# Bounds from the two-particle reduced Hamiltonian: the out-of-plane π electrons of the molecule C=C1B=N1

The molecule C₂H₂BN (SMILES C=C1B=N1, with its heavy atoms numbered from the left). Bond lengths in Å: C1–C2, B–N 1.30. We keep 4 electrons in 4 localized RHF/6-31G orbitals, and freeze the other 22. Filled in the mean field: 1 = π(C1–C2), 2 = π(B–N). Empty: 3 = π*(C1–C2), 4 = π*(B–N).

H = Σ h_pq E_pq + ½ Σ (pq|rs) (E_pq E_rs − δ_qr E_ps), where E_pq = a†_p↑ a_q↑ + a†_p↓ a_q↓. It is defined by these rounded integrals, in units of 10 millihartree, with h_pq = h_qp and (pq|rs) = (qp|rs) = (rs|pq). Any others are zero.
h11 = −138, h22 = −141, h33 = −108, h44 = −97, h12 = −9, h13 = 11, h14 = 1, h24 = 9, h34 = 6
(11|11) = 46, (11|22) = 25, (11|33) = 46, (11|44) = 24, (22|22) = 49, (22|33) = 28, (22|44) = 43, (33|33) = 49, (33|44) = 27, (44|44) = 46
(12|12) = 1, (13|13) = 14, (14|14) = 1, (23|23) = 4, (24|24) = 12, (34|34) = 2
(11|14) = −3, (11|23) = −5, (11|34) = 3, (22|12) = 1, (22|13) = −5, (22|14) = 1, (22|23) = 7, (22|24) = −8, (22|34) = −4, (33|13) = −1, (33|14) = −2, (33|23) = −5, (33|24) = −1, (33|34) = 2, (44|12) = 2, (44|13) = −6, (44|14) = 1, (44|23) = 5, (44|34) = −1
(12|13) = −3, (12|24) = 1, (13|14) = 1, (13|23) = −1, (13|34) = −1, (14|23) = 1, (14|34) = −1, (23|24) = −3, (23|34) = −2, (24|34) = 3

Proved bounds are rounded outwards, and the gaps between them come from the printed numbers. Means, estimates and other approximate numbers below are rounded one at a time, so a list of them can miss its exact total in the last digit, and one that shows as zero may just be small. The bounds and gains that are used to compare choices come from unrounded coefficients, so a proof with rounded ones can differ from them. Choices that are combined are tuned again together, so their gains do not simply add.

The aim is to bound the lowest energy E of 4 electrons from below, with a proof that diagonalizes only a two-particle matrix.

## A trial state

H is small enough to diagonalize numerically, so we use the ground state and its energy to choose a short trial state, allowing up to nine configurations and 36 determinants in all. For an upper bound, mix these configurations, where |20↑↓⟩ means a†_1↑ a†_1↓ a†_3↑ a†_4↓ acting on the vacuum, and so on:
φ1 = |2200⟩
φ2 = |0220⟩
φ3 = |2002⟩
φ4 = |20↑↓⟩ − |20↓↑⟩
φ5 = |2020⟩
φ6 = |↑↓20⟩ − |↓↑20⟩
φ7 = |↑↑↓↓⟩ − 2|↑↓↑↓⟩ + |↑↓↓↑⟩ + |↓↑↑↓⟩ − 2|↓↑↓↑⟩ + |↓↓↑↑⟩
φ8 = |0022⟩
The determinant |2200⟩ has the energy −2·138 − 2·141 + 46 + 49 + 4·25 − 2·1 = −365. By the Slater–Condon rules, the lower triangle of ⟨φi|H + 365|φj⟩ is
φ1: 0
φ2: 14, 69
φ3: 12, 0, 81
φ4: −6, 0, 20, 168
φ5: 4, 1, 2, 26, 124
φ6: 2, −14, 0, 0, −16, 150
φ7: 6, 0, 0, 42, 6, −60, 624
φ8: 0, 12, 14, −2, 1, 0, 6, 154
Take ψ = 50 φ1 − 10 φ2 − 8 φ3 + 3 φ4 − 2 φ5 − 2 φ6 − φ7 + 2 φ8. Then ⟨ψ|H + 365|ψ⟩ = −14576 and ⟨ψ|ψ⟩ = 2710, so E ≤ −365 − 14576/2710 ≤ −370.37.

## Putting every pair in the lowest pair state

Each of N particles belongs to N − 1 pairs, so H is the sum over all pairs of M/(N − 1), where M = h(1) + h(2) + (N − 1) v(1, 2) is Coleman's reduced Hamiltonian for two particles, and v is the repulsion. If M's lowest eigenvalue is m, then M − m is a sum of projectors on pair states, each of which contributes the square of an operator that removes a pair. There are N(N − 1)/2 pairs, so E ≥ N m/2.

Write s12 for the singlet pair state of orbitals 1 and 2, t12 for their triplets, and so on. The diagonal of M is 2 h_pp + (N − 1)(pp|pp) for s_pp, and h_pp + h_qq + (N − 1)((pp|qq) ± (pq|pq)) for s_pq and t_pq. All eigenvalues below include the off-diagonal elements too, and were bounded in exact arithmetic.

With N = 4 electrons, the diagonal is
s11 −138, s12 −201, s13 −66, s14 −160, s22 −135, s23 −153, s24 −73, s33 −69, s34 −118, s44 −56
t12 −207, t13 −150, t14 −166, t23 −177, t24 −145, t34 −130
Its lowest singlet and triplet eigenvalues are at least −210.46 and −210.39, so E ≥ −2·210.46 = −420.92.

The same can be done with the 4 holes. The completely filled state has the energy −74. Holes repel each other as electrons do, and their one-particle matrix is minus the Fock matrix of that state, h′_pq = −h_pq − Σ_r (2 (pq|rr) − (pr|rq)):
h′11 = −82, h′22 = −83, h′33 = −123, h′44 = −122, h′12 = 3, h′13 = 11, h′14 = 3, h′23 = −2, h′24 = −1, h′34 = −7

With N = 4 holes, the diagonal is
s11 −26, s12 −87, s13 −25, s14 −129, s22 −19, s23 −110, s24 −40, s33 −99, s34 −158, s44 −106
t12 −93, t13 −109, t14 −135, t23 −134, t24 −112, t34 −170
Its lowest singlet and triplet eigenvalues are at least −167.93 and −171.02, so E ≥ −74 − 2·171.02 = −416.04.

Holes do better, so go on with holes. The bound is still about 45.7 below the upper bound.

## Limits on how the pairs can be distributed

From now on let s12 and t12 also stand for the mean numbers of hole pairs in those states, and n1 for the mean number of holes in orbital 1. Counting pairs gives 3 n1 = 2 s11 + Σ_q (s1q + t1q), over q ≠ 1. The bound lets all 6 pairs sit in one state, which fermions can't do. None of these quantities can be negative:
- 3 − Σ s, summed over all singlet states, which is half the excess of the total spin squared over its least value.
- 1 − n_p + s_pp, 2 − n_p − n_q + 2 s_pq and 6 − 3 n_p − 3 n_q + 2 t_pq, from squaring the operators that add a pair of holes (the D condition).
- n_p − 2 s_pp, n_p + s_pq − t_pq and 3 n_p − 3 s_pq − t_pq, from squaring the operators that flip a spin in p, or move a particle from p to q without or with a spin matrix (the G condition).
Subtracting any positive multiples of them from H only lowers it, and changes only the diagonal of M and a constant. Subtracting x s_pq or x t_pq lowers that element by 3x, and subtracting x n_p lowers each element by x for each of its particles in p.

Optimizing all 45 quantities together shows that they could raise the bound to about −391.13 (computed, not proved), and we look for a short proof that comes close to that. We add a few quantities at a time, and stop when the rest would close little of the gap to the upper bound.

## Round 1

The bound so far would be reached by about these numbers of pairs, after sharing out any under 0.1 among the rest:
t14 = 0.1, t34 = 5.9
They imply n ≈ (0.03, 0.00, 1.97, 2.00), against (0.08, 0.07, 1.90, 1.94) in ψ. By itself a quantity can help only if it is negative for these numbers, and it can be used most heavily if it is nearly zero in ψ. Each table has a selection of the quantities not yet subtracted. Of those that are clearly negative, it has up to seven that are most negative compared with their effect on M, and any with Σ s. Of those that are clearly positive, it has the one that is smallest in ψ. The last column is what each quantity would add alone, with the best multiples (computed, not proved).

| quantity | for these numbers | in ψ | gain |
| --- | --- | --- | --- |
| 3 − Σ s | 3.00 | 0.00 | 0.0 |
| 1 − n3 + s33 | −0.97 | 0.04 | 19.2 |
| 1 − n4 + s44 | −1.00 | 0.03 | 17.0 |
| n1 + s14 − t14 | −0.07 | 0.01 | 0.3 |
| 2 − n3 − n4 + 2 s34 | −1.97 | 0.02 | 1.1 |
| n3 + s34 − t34 | −3.93 | 0.07 | 2.2 |
| n4 + s34 − t34 | −3.90 | 0.10 | 2.1 |

Optimizing these together, and leaving out those that add little, leads us to subtract
(3 − Σ s) + 14.5(1 − n3 + s33) + 12.5(1 − n4 + s44) + 3.5(n1 + s14 − t14)

This leaves the constant 30 to pay, and the diagonal of M becomes
s11 −30, s12 −87.5, s13 −11, s14 −127.5, s22 −16, s23 −92.5, s24 −24.5, s33 −110.5, s34 −128, s44 −115.5
t12 −96.5, t13 −98, t14 −115.5, t23 −119.5, t24 −99.5, t34 −143
Its lowest singlet and triplet eigenvalues are at least −144.38 and −144.39, so E ≥ −74 − 2·144.39 − 30 = −392.78.

## Where the slack is

As we saw, all the quantities together give about −391.13. They only change the diagonal of M. The full D, Q and G conditions, whose squares also mix different orbitals, would give about −370.72 with the same limit on the spin (both computed, not proved).

The lower bound is at most 22.41 below the upper bound. Evaluating each nonnegative part in ψ shows where that slack lies.

| part | slack |
| --- | --- |
| (3 − Σ s) | 0.00 |
| 14.5(1 − n3 + s33) | 0.62 |
| 12.5(1 − n4 + s44) | 0.31 |
| 3.5(n1 + s14 − t14) | 0.03 |
| the pairs above the lowest eigenvalue of M | 21.43 |
| rounding of the total and of the rows above | 0.02 |

## Result

So −392.78 ≤ E ≤ −370.37 is proved for this Hamiltonian. The window is 22.41 wide (about 224 millihartree). Diagonalizing in floating point gives E ≈ −370.56, which isn't part of the proof.

# The same method for the out-of-plane π electrons of the molecule C=C1B=N1 with its C2–N bond stretched to 2.10 Å

The molecule C₂H₂BN (SMILES C=C1B=N1, with its heavy atoms numbered from the left), with its C2–N bond stretched from 1.65 to 2.10 Å. Bond lengths in Å: C1–C2 1.29; B–N 1.27. We keep 4 electrons in 4 localized RHF/6-31G orbitals, and freeze the other 22. Filled in the mean field: 1 = π(C1–C2), 2 = π(B–N). Empty: 3 = π*(C1–C2), 4 = π*(B–N).

H = Σ h_pq E_pq + ½ Σ (pq|rs) (E_pq E_rs − δ_qr E_ps), where E_pq = a†_p↑ a_q↑ + a†_p↓ a_q↓. It is defined by these rounded integrals, in units of 10 millihartree, with h_pq = h_qp and (pq|rs) = (qp|rs) = (rs|pq). Any others are zero.
h11 = −135, h22 = −136, h33 = −103, h44 = −93, h12 = −6, h13 = 9, h24 = 6, h34 = 8
(11|11) = 46, (11|22) = 22, (11|33) = 47, (11|44) = 24, (22|22) = 51, (22|33) = 23, (22|44) = 44, (33|33) = 50, (33|44) = 25, (44|44) = 47
(12|12) = 1, (13|13) = 14, (14|14) = 1, (23|23) = 2, (24|24) = 12, (34|34) = 1
(11|12) = −1, (11|13) = −1, (11|14) = −3, (11|23) = −4, (11|24) = 2, (11|34) = 2, (22|12) = 1, (22|13) = −4, (22|14) = 2, (22|23) = 6, (22|24) = −10, (22|34) = −2, (33|12) = −1, (33|14) = −4, (33|23) = −4, (33|24) = 1, (33|34) = 2, (44|12) = 2, (44|13) = −6, (44|14) = 3, (44|23) = 4, (44|24) = −1, (44|34) = −1
(12|13) = −2, (12|24) = 1, (13|23) = −1, (13|24) = −1, (13|34) = −2, (14|23) = 1, (14|34) = −1, (23|24) = −2, (23|34) = −1, (24|34) = 2

The aim is to bound the lowest energy E of 4 electrons from below, with a proof that diagonalizes only a two-particle matrix.

## A trial state

H is small enough to diagonalize numerically, so we use the ground state and its energy to choose a short trial state, allowing up to nine configurations and 36 determinants in all. For an upper bound, mix these configurations, where |20↑↓⟩ means a†_1↑ a†_1↓ a†_3↑ a†_4↓ acting on the vacuum, and so on:
φ1 = |2200⟩
φ2 = |0220⟩
φ3 = |2002⟩
φ4 = |20↑↓⟩ − |20↓↑⟩
φ5 = |↑↑↓↓⟩ − |↑↓↑↓⟩ − |↓↑↓↑⟩ + |↓↓↑↑⟩
φ6 = |↑↓20⟩ − |↓↑20⟩
φ7 = |0022⟩
φ8 = |2020⟩
The determinant |2200⟩ has the energy −2·135 − 2·136 + 46 + 51 + 4·22 − 2·1 = −359. By the Slater–Condon rules, the lower triangle of ⟨φi|H + 359|φj⟩ is
φ1: 0
φ2: 14, 70
φ3: 12, 0, 90
φ4: −4, 0, 22, 184
φ5: 6, 2, 2, 14, 264
φ6: 2, −12, 0, 2, −28, 158
φ7: 0, 12, 14, 0, 6, 0, 162
φ8: 2, 1, 1, 28, 4, −16, 1, 139
Take ψ = 50 φ1 − 10 φ2 − 7 φ3 + 2 φ4 − φ5 − 2 φ6 + φ7 − φ8. Then ⟨ψ|H + 359|ψ⟩ = −12853 and ⟨ψ|ψ⟩ = 2671, so E ≤ −359 − 12853/2671 ≤ −363.81.

## Putting every pair in the lowest pair state

All eigenvalues below include the off-diagonal elements too, and were bounded in exact arithmetic.

With N = 4 electrons, the diagonal is
s11 −132, s12 −202, s13 −55, s14 −153, s22 −119, s23 −164, s24 −61, s33 −56, s34 −118, s44 −45
t12 −208, t13 −139, t14 −159, t23 −176, t24 −133, t34 −124
Its lowest singlet and triplet eigenvalues are at least −209.62 and −212.24, so E ≥ −2·212.24 = −424.48.

The same can be done with the 4 holes. The completely filled state has the energy −62. Holes repel each other as electrons do, and their one-particle matrix is minus the Fock matrix of that state, h′_pq = −h_pq − Σ_r (2 (pq|rr) − (pr|rq)):
h′11 = −81, h′22 = −78, h′33 = −120, h′44 = −126, h′12 = 3, h′13 = 11, h′14 = 3, h′23 = −2, h′24 = −2, h′34 = −11

With N = 4 holes, the diagonal is
s11 −24, s12 −90, s13 −18, s14 −132, s22 −3, s23 −123, s24 −36, s33 −90, s34 −168, s44 −111
t12 −96, t13 −102, t14 −138, t23 −135, t24 −108, t34 −174
Its lowest singlet and triplet eigenvalues are at least −178.74 and −175.42, so E ≥ −62 − 2·178.74 = −419.48.

Holes do better, so go on with holes. The bound is still about 55.7 below the upper bound.

## Limits on how the pairs can be distributed

From now on let s12 and t12 also stand for the mean numbers of hole pairs in those states, and n1 for the mean number of holes in orbital 1. Counting pairs gives 3 n1 = 2 s11 + Σ_q (s1q + t1q), over q ≠ 1. None of these quantities can be negative:
- 3 − Σ s, summed over all singlet states, which is half the excess of the total spin squared over its least value.
- 1 − n_p + s_pp, 2 − n_p − n_q + 2 s_pq and 6 − 3 n_p − 3 n_q + 2 t_pq, from squaring the operators that add a pair of holes (the D condition).
- n_p − 2 s_pp, n_p + s_pq − t_pq and 3 n_p − 3 s_pq − t_pq, from squaring the operators that flip a spin in p, or move a particle from p to q without or with a spin matrix (the G condition).
Subtracting x s_pq or x t_pq lowers that element by 3x, and subtracting x n_p lowers each element by x for each of its particles in p.

Optimizing all 45 quantities together shows that they could raise the bound to about −388.13 (computed, not proved), and we look for a short proof that comes close to that.

## Round 1

The bound so far would be reached by about these numbers of pairs, after sharing out any under 0.1 among the rest:
s14 = 0.15, s34 = 5.46, s44 = 0.39
They imply n ≈ (0.05, 0.00, 1.82, 2.13), against (0.08, 0.05, 1.91, 1.96) in ψ. That puts more than two holes in orbital 4. The last column is what each quantity would add alone, with the best multiples (computed, not proved).

| quantity | for these numbers | in ψ | gain |
| --- | --- | --- | --- |
| 3 − Σ s | −3.00 | 0.00 | 3.3 |
| 1 − n3 + s33 | −0.82 | 0.04 | 17.2 |
| 1 − n4 + s44 | −0.74 | 0.02 | 7.2 |
| 6 − 3 n1 − 3 n4 + 2 t14 | −0.54 | 0.12 | 2.9 |
| n1 + s14 − t14 | 0.20 | 0.00 | 0.0 |
| 6 − 3 n3 − 3 n4 + 2 t34 | −5.85 | 0.00 | 3.3 |
| 3 n3 − 3 s34 − t34 | −10.92 | 0.11 | 6.6 |
| 3 n4 − 3 s34 − t34 | −9.99 | 0.25 | 6.6 |

Optimizing these together, and leaving out those that add little, leads us to subtract
15.8(1 − n3 + s33) + 8.9(1 − n4 + s44) + 2.2(3 n3 − 3 s34 − t34)

This leaves the constant 24.7 to pay, and the diagonal of M becomes
s11 −24, s12 −90, s13 −8.8, s14 −123.1, s22 −3, s23 −113.8, s24 −27.1, s33 −119, s34 −130.1, s44 −119.9
t12 −96, t13 −92.8, t14 −129.1, t23 −125.8, t24 −99.1, t34 −149.3
Its lowest singlet and triplet eigenvalues are at least −151.35 and −151.32, so E ≥ −62 − 2·151.35 − 24.7 = −389.4.

## Where the slack is

As we saw, all the quantities together give about −388.13. They only change the diagonal of M. The full D, Q and G conditions, whose squares also mix different orbitals, would give about −364.11 with the same limit on the spin (both computed, not proved).

The lower bound is at most 25.59 below the upper bound.

| part | slack |
| --- | --- |
| 15.8(1 − n3 + s33) | 0.65 |
| 8.9(1 − n4 + s44) | 0.17 |
| 2.2(3 n3 − 3 s34 − t34) | 0.25 |
| the pairs above the lowest eigenvalue of M | 24.52 |

## Result

So −389.40 ≤ E ≤ −363.81 is proved for this Hamiltonian. The window is 25.59 wide (about 256 millihartree). Diagonalizing in floating point gives E ≈ −364.00, which isn't part of the proof.

# The same method for 6 electrons in 5 orbitals of 1,2,4,5-tetrazine

1,2,4,5-tetrazine (C₂H₂N₄, SMILES c1nncnn1, with its heavy atoms numbered from the left). Bond lengths in Å: N3–C4, C4–N5 1.32; N5–N6 1.30. We keep 6 electrons in 5 localized RHF/6-31G orbitals, and freeze the other 36. Filled in the mean field: 1 = σ(C4–N5), 2 = sp(N5), 3 = π(N3–C4–N5). Empty: 4 = π*(C4–N5–N6), 5 = σ*(C4–N5).

H = Σ h_pq E_pq + ½ Σ (pq|rs) (E_pq E_rs − δ_qr E_ps), where E_pq = a†_p↑ a_q↑ + a†_p↓ a_q↓. It is defined by these rounded integrals, in units of 10 millihartree, with h_pq = h_qp and (pq|rs) = (qp|rs) = (rs|pq). Any others are zero.
h11 = −380, h22 = −309, h33 = −250, h44 = −241, h55 = −244, h12 = −16, h13 = −6, h15 = 27, h23 = −5, h25 = 9, h34 = 25, h35 = −1
(11|11) = 81, (11|22) = 53, (11|33) = 46, (11|44) = 50, (11|55) = 71, (22|22) = 78, (22|33) = 35, (22|44) = 49, (22|55) = 52, (33|33) = 41, (33|44) = 38, (33|55) = 45, (44|44) = 48, (44|55) = 49, (55|55) = 69
(12|12) = 3, (13|13) = 4, (14|14) = 2, (15|15) = 17, (23|23) = 2, (24|24) = 4, (25|25) = 3, (34|34) = 8, (35|35) = 2, (45|45) = 3
(11|13) = 1, (11|15) = −5, (11|23) = 1, (11|25) = −4, (11|34) = −4, (22|12) = 4, (22|13) = 1, (22|15) = −13, (22|23) = 1, (22|25) = 1, (22|34) = −12, (33|13) = 1, (33|15) = 2, (33|25) = −2, (33|34) = 2, (44|12) = 1, (44|15) = −7, (44|23) = 1, (44|25) = −1, (44|34) = −6, (55|15) = −3, (55|23) = 1, (55|25) = −3, (55|34) = −2
(12|15) = −2, (12|25) = −2, (12|34) = −1, (13|14) = −1, (13|23) = 1, (13|24) = −2, (13|35) = 1, (13|45) = 3, (14|23) = −1, (14|24) = 2, (14|35) = 2, (14|45) = −1, (15|25) = −1, (15|34) = 9, (23|24) = −3, (23|35) = −1, (23|45) = 1, (24|45) = −2, (25|34) = −1

The aim is to bound the lowest energy E of 6 electrons from below, with a proof that diagonalizes only a two-particle matrix.

## A trial state

H is small enough to diagonalize numerically, so we use the ground state and its energy to choose a short trial state, allowing up to nine configurations and 36 determinants in all. For an upper bound, mix these configurations, where |↑↓220⟩ means a†_1↑ a†_2↓ a†_3↑ a†_3↓ a†_4↑ a†_4↓ acting on the vacuum, and so on:
φ1 = |22200⟩
φ2 = |↑2↑↓↓⟩ − 2|↑2↓↑↓⟩ + |↑2↓↓↑⟩ + |↓2↑↑↓⟩ − 2|↓2↑↓↑⟩ + |↓2↓↑↑⟩
φ3 = |02202⟩
φ4 = |22020⟩
φ5 = |20220⟩
φ6 = |2↑↑↓↓⟩ − |2↑↓↑↓⟩ − |2↓↑↓↑⟩ + |2↓↓↑↑⟩
φ7 = |20202⟩
φ8 = |↑↓220⟩ − |↓↑220⟩
φ9 = |↑↓202⟩ − |↓↑202⟩
The determinant |22200⟩ has the energy −2·380 − 2·309 − 2·250 + 81 + 78 + 41 + 4·53 + 4·46 + 4·35 − 2·3 − 2·4 − 2·2 = −1160. By the Slater–Condon rules, the lower triangle of ⟨φi|H + 1160|φj⟩ is
φ1: 0
φ2: 54, 2184
φ3: 17, 36, 256
φ4: 8, 36, 0, 97
φ5: 4, 0, 0, 2, 96
φ6: −4, 60, 0, −6, −2, 498
φ7: 3, 0, 3, 0, 3, −6, 205
φ8: −4, 6, 0, −2, −34, 10, 0, 236
φ9: 2, 12, −24, 0, 0, −30, −32, 6, 414
Take ψ = 100 φ1 − 2 φ2 − 6 φ3 − 7 φ4 − 3 φ5 + φ6 − φ7 + φ8 − φ9. Then ⟨ψ|H + 1160|ψ⟩ = −31428 and ⟨ψ|ψ⟩ = 10151, so E ≤ −1160 − 31428/10151 ≤ −1163.09.

## Putting every pair in the lowest pair state

All eigenvalues below include the off-diagonal elements too, and were bounded in exact arithmetic.

With N = 6 electrons, the diagonal is
s11 −355, s12 −409, s13 −380, s14 −361, s15 −184, s22 −228, s23 −374, s24 −285, s25 −278, s33 −295, s34 −261, s35 −259, s44 −242, s45 −225, s55 −143
t12 −439, t13 −420, t14 −381, t15 −354, t23 −394, t24 −325, t25 −308, t34 −341, t35 −279, t45 −255
Its lowest singlet and triplet eigenvalues are at least −440.39 and −445.23, so E ≥ −3·445.23 = −1335.69.

The same can be done with the 4 holes. The completely filled state has the energy −675. Holes repel each other as electrons do, and their one-particle matrix is minus the Fock matrix of that state, h′_pq = −h_pq − Σ_r (2 (pq|rr) − (pr|rq)):
h′11 = −115, h′22 = −135, h′33 = −103, h′44 = −162, h′55 = −234, h′12 = 12, h′13 = 2, h′15 = 15, h′23 = −2, h′25 = 2, h′34 = 11, h′35 = 1

With N = 4 holes, the diagonal is
s11 13, s12 −82, s13 −68, s14 −121, s15 −85, s22 −36, s23 −127, s24 −138, s25 −204, s33 −83, s34 −127, s35 −196, s44 −180, s45 −240, s55 −261
t12 −100, t13 −92, t14 −133, t15 −187, t23 −139, t24 −162, t25 −222, t34 −175, t35 −208, t45 −258
Its lowest singlet and triplet eigenvalues are at least −273.28 and −261.32, so E ≥ −675 − 2·273.28 = −1221.56.

Holes do better, so go on with holes. The bound is still about 58.5 below the upper bound.

## Limits on how the pairs can be distributed

From now on let s12 and t12 also stand for the mean numbers of hole pairs in those states, and n1 for the mean number of holes in orbital 1. Counting pairs gives 3 n1 = 2 s11 + Σ_q (s1q + t1q), over q ≠ 1. None of these quantities can be negative:
- 3 − Σ s, summed over all singlet states, which is half the excess of the total spin squared over its least value.
- 1 − n_p + s_pp, 2 − n_p − n_q + 2 s_pq and 6 − 3 n_p − 3 n_q + 2 t_pq, from squaring the operators that add a pair of holes (the D condition).
- n_p − 2 s_pp, n_p + s_pq − t_pq and 3 n_p − 3 s_pq − t_pq, from squaring the operators that flip a spin in p, or move a particle from p to q without or with a spin matrix (the G condition).
Subtracting x s_pq or x t_pq lowers that element by 3x, and subtracting x n_p lowers each element by x for each of its particles in p.

Optimizing all 71 quantities together shows that they could raise the bound to about −1177.46 (computed, not proved), and we look for a short proof that comes close to that.

## Round 1

The bound so far would be reached by about these numbers of pairs, after sharing out any under 0.1 among the rest:
s11 = 0.17, s25 = 0.14, s55 = 5.69
They imply n ≈ (0.11, 0.05, 0.00, 0.00, 3.84), against (0.01, 0.00, 0.01, 1.98, 1.99) in ψ. That puts more than two holes in orbital 5. The last column is what each quantity would add alone, with the best multiples (computed, not proved).

| quantity | for these numbers | in ψ | gain |
| --- | --- | --- | --- |
| 3 − Σ s | −3.00 | 0.00 | 12.0 |
| n5 − 2 s55 | −7.54 | 0.01 | 18.9 |
| n1 + s14 − t14 | 0.11 | 0.00 | 0.0 |
| 2 − n1 − n5 + 2 s15 | −1.95 | 0.01 | 23.8 |
| 6 − 3 n1 − 3 n5 + 2 t15 | −5.86 | 0.00 | 23.8 |
| 6 − 3 n2 − 3 n5 + 2 t25 | −5.66 | 0.04 | 23.5 |
| 6 − 3 n3 − 3 n5 + 2 t35 | −5.52 | 0.03 | 23.6 |
| 6 − 3 n4 − 3 n5 + 2 t45 | −5.52 | 0.00 | 11.4 |

Optimizing these together, and leaving out those that add little, leads us to subtract
4.2(6 − 3 n1 − 3 n5 + 2 t15)

This leaves the constant 25.2 to pay, and the diagonal of M becomes
s11 38.2, s12 −69.4, s13 −55.4, s14 −108.4, s15 −59.8, s22 −36, s23 −127, s24 −138, s25 −191.4, s33 −83, s34 −127, s35 −183.4, s44 −180, s45 −227.4, s55 −235.8
t12 −87.4, t13 −79.4, t14 −120.4, t15 −187, t23 −139, t24 −162, t25 −209.4, t34 −175, t35 −195.4, t45 −245.4
Its lowest singlet and triplet eigenvalues are at least −248.72 and −248.77, so E ≥ −675 − 2·248.77 − 25.2 = −1197.74.

## Round 2

The bound so far would be reached by about these numbers of pairs, after sharing out any under 0.1 among the rest:
t45 = 6
They imply n ≈ (0.00, 0.00, 0.00, 2.00, 2.00).

| quantity | for these numbers | in ψ | gain |
| --- | --- | --- | --- |
| 3 − Σ s | 3.00 | 0.00 | 0.0 |
| 1 − n4 + s44 | −1.00 | 0.01 | 15.7 |
| 1 − n5 + s55 | −1.00 | 0.00 | 15.0 |
| 2 − n4 − n5 + 2 s45 | −2.00 | 0.01 | 4.6 |
| n4 + s45 − t45 | −4.00 | 0.01 | 9.2 |
| n5 + s45 − t45 | −4.00 | 0.02 | 9.1 |

Optimizing these together with the ones subtracted earlier, and leaving out those that add little, leads us to subtract, in all,
12.1(1 − n4 + s44) + 11.3(6 − 3 n1 − 3 n5 + 2 t15) + 2.3(n4 + s45 − t45)

This leaves the constant 79.9 to pay, and the diagonal of M becomes
s11 80.8, s12 −48.1, s13 −34.1, s14 −77.3, s15 −17.2, s22 −36, s23 −127, s24 −128.2, s25 −170.1, s33 −83, s34 −117.2, s35 −162.1, s44 −196.7, s45 −203.2, s55 −193.2
t12 −66.1, t13 −58.1, t14 −89.3, t15 −187, t23 −139, t24 −152.2, t25 −188.1, t34 −165.2, t35 −174.1, t45 −207.4
Its lowest singlet and triplet eigenvalues are at least −211.4 and −211.36, so E ≥ −675 − 2·211.4 − 79.9 = −1177.7.

## Where the slack is

As we saw, all the quantities together give about −1177.46. They only change the diagonal of M. The full D, Q and G conditions, whose squares also mix different orbitals, would give about −1163.47 with the same limit on the spin (both computed, not proved).

The lower bound is at most 14.61 below the upper bound.

| part | slack |
| --- | --- |
| 12.1(1 − n4 + s44) | 0.07 |
| 11.3(6 − 3 n1 − 3 n5 + 2 t15) | 0.05 |
| 2.3(n4 + s45 − t45) | 0.03 |
| the pairs above the lowest eigenvalue of M | 14.44 |
| rounding of the total and of the rows above | 0.02 |

## Result

So −1177.70 ≤ E ≤ −1163.09 is proved for this Hamiltonian. The window is 14.61 wide (about 146 millihartree). Diagonalizing in floating point gives E ≈ −1163.30, which isn't part of the proof.